Bound states of a waveguide link with two leads

· · · · A · ·
· · · B C · ·
· D · · E · ↑
· F · G H I J
K L M N · · ↓
· · O P · · ·
· · · Q · · ·

The lettered columns are 5, 3, 5, 4, 4, 3 and 5 wide, and the rows, from the top, 4, 4, 3, 5, 4, 4 and 3 high. Each arrow continues its row or column to infinity. With hard walls, bound the eigenvalues λₙ of −∇² below the continuum.

Bounds are rounded outwards (lower ones down, upper ones up). Gaps and binding energies come from the printed numbers.

The leads are 5 wide, so the continuum's edge is π²/25 = 0.3947842. Hersch's method gives each shared border its own number p, and adds p∫ψ² over that border to the energy on one side and −p∫ψ² on the other, which changes nothing in total. Each piece then separates into intervals with these Robin coefficients at their ends (∞ at walls), and λ₁ is at least the lowest piece's level. The table gives each interval's two coefficients and its ground state, with rounded constants and coordinates measured within the piece, and adds up the exact levels, each rounded down.

piece | x ends: ground state | y ends: ground state | level ≥
A | (∞, ∞): sin(πx/4) | (−0.63, ∞): sinh(0.621(4−y)) | 0.616 − 0.387 = 0.229
B | (∞, −0.63): sinh(0.621x) | (∞, ∞): sin(πy/4) | −0.387 + 0.616 = 0.229
C | (0.63, ∞): sin(0.596(4−x)) | (−0.37, 0.63): sinh(0.359(4−y) + 0.65) | 0.355 − 0.129 = 0.226
D | (∞, ∞): sin(πx/3) | (−0.94, ∞): sinh(0.933(3−y)) | 1.096 − 0.871 = 0.225
E | (∞, ∞): sin(πx/4) | (−0.62, 0.37): cosh(0.627(3−y) + 0.68) | 0.616 − 0.394 = 0.222
F | (∞, ∞): sin(πx/3) | (−0.93, 0.94): sinh(0.930(5−y) + 2.6) | 1.096 − 0.865 = 0.231
G | (∞, 0.19): sin(0.486x) | (−0.22, ∞): sinh(0.111(5−y)) | 0.236 − 0.013 = 0.223
H | (−0.19, 0.35): sinh(0.148(4−x) + 0.45) | (∞, 0.62): sin(0.494y) | −0.022 + 0.243 = 0.221
I | (−0.35, −0.01): cosh(0.416(3−x) − 0.024) | (∞, ∞): sin(πy/5) | −0.174 + 0.394 = 0.220
J | (0.01, ∞): sin(0.320(5−x)) | (0.41, 0.41): cos(0.347y − 0.87) | 0.102 + 0.120 = 0.222
K | (∞, −0.63): sinh(0.628x) | (∞, ∞): sin(πy/4) | −0.394 + 0.616 = 0.222
L | (0.63, −0.44): sinh(0.427x + 0.83) | (∞, 0.93): sin(0.636y) | −0.183 + 0.403 = 0.220
M | (0.44, −0.05): sin(0.182x + 0.39) | (0.07, ∞): sin(0.433(4−y)) | 0.033 + 0.187 = 0.220
N | (0.05, ∞): sin(0.422(4−x)) | (0.01, 0.22): cos(0.212y − 0.047) | 0.178 + 0.045 = 0.223
O | (∞, 0.02): sin(0.326x) | (∞, −0.07): sin(0.342y) | 0.106 + 0.117 = 0.223
P | (−0.02, ∞): sin(0.380(4−x)) | (0.65, −0.01): sin(0.282y + 0.41) | 0.144 + 0.079 = 0.223
Q | (∞, ∞): sin(πx/4) | (∞, −0.65): sinh(0.619y) | 0.616 − 0.384 = 0.232

The leads at J, with p = −0.41, have π²/25 − 0.41² ≥ 0.226. So λ₁ ≥ 0.220.

Cutting off a lead 1.5 widths down with a Robin wall of coefficient κ leaves a tail that costs at least its threshold minus κ². So λₙ is at least the smaller of that and the cut region's n-th level, which finite elements bound by Lehmann–Goerisch. The same functions, with tails that decay at the rate κ, give upper bounds. Binding is the edge minus the upper bound.

n | κ | lower | upper | binding/edge | gap/binding
1 | 0.3855 | 0.246072 | 0.246077 | 37.7% | 0.0034%
2 | 0.2892 | 0.311102 | 0.311114 | 21.2% | 0.014%
3 | 0.1381 | 0.375682 | 0.375698 | 4.83% | 0.084%

Neumann cuts at the arrows' tails leave level 4 at or above 0.5071, so exactly three levels lie below the edge. The maps give the trial probabilities in percent (uncertified), with the sign of ψ, or ± where both signs matter.

n = 1, with under 1% in the leads:
 ·  ·  ·  · <1  ·  ·
 ·  ·  · <1 <1  ·  ·
 · <1  ·  · <1  ·  ·
 · <1  ·  1 <1 <1 <1
<1  1 30 21  ·  ·  ·
 ·  · 26 20  ·  ·  ·
 ·  ·  ·  1  ·  ·  ·

n = 2, with 18% in the leads:
  ·   ·   ·   ·  <1   ·   ·
  ·   ·   ·  <1  <1   ·   ·
  ·  <1   ·   ·  +1   ·   ·
  ·  <1   ·  +2 +11 +17 +51
 <1  <1  <1  <1   ·   ·   ·
  ·   ·  <1  <1   ·   ·   ·
  ·   ·   ·  <1   ·   ·   ·

n = 3, with 12% in the leads:
  ·   ·   ·   ·  <1   ·   ·
  ·   ·   ·  <1  +1   ·   ·
  ·  <1   ·   ·  +5   ·   ·
  ·  <1   · +19 +46  +4 −11
 <1  <1  <1  +1   ·   ·   ·
  ·   ·  −1  <1   ·   ·   ·
  ·   ·   ·  <1   ·   ·   ·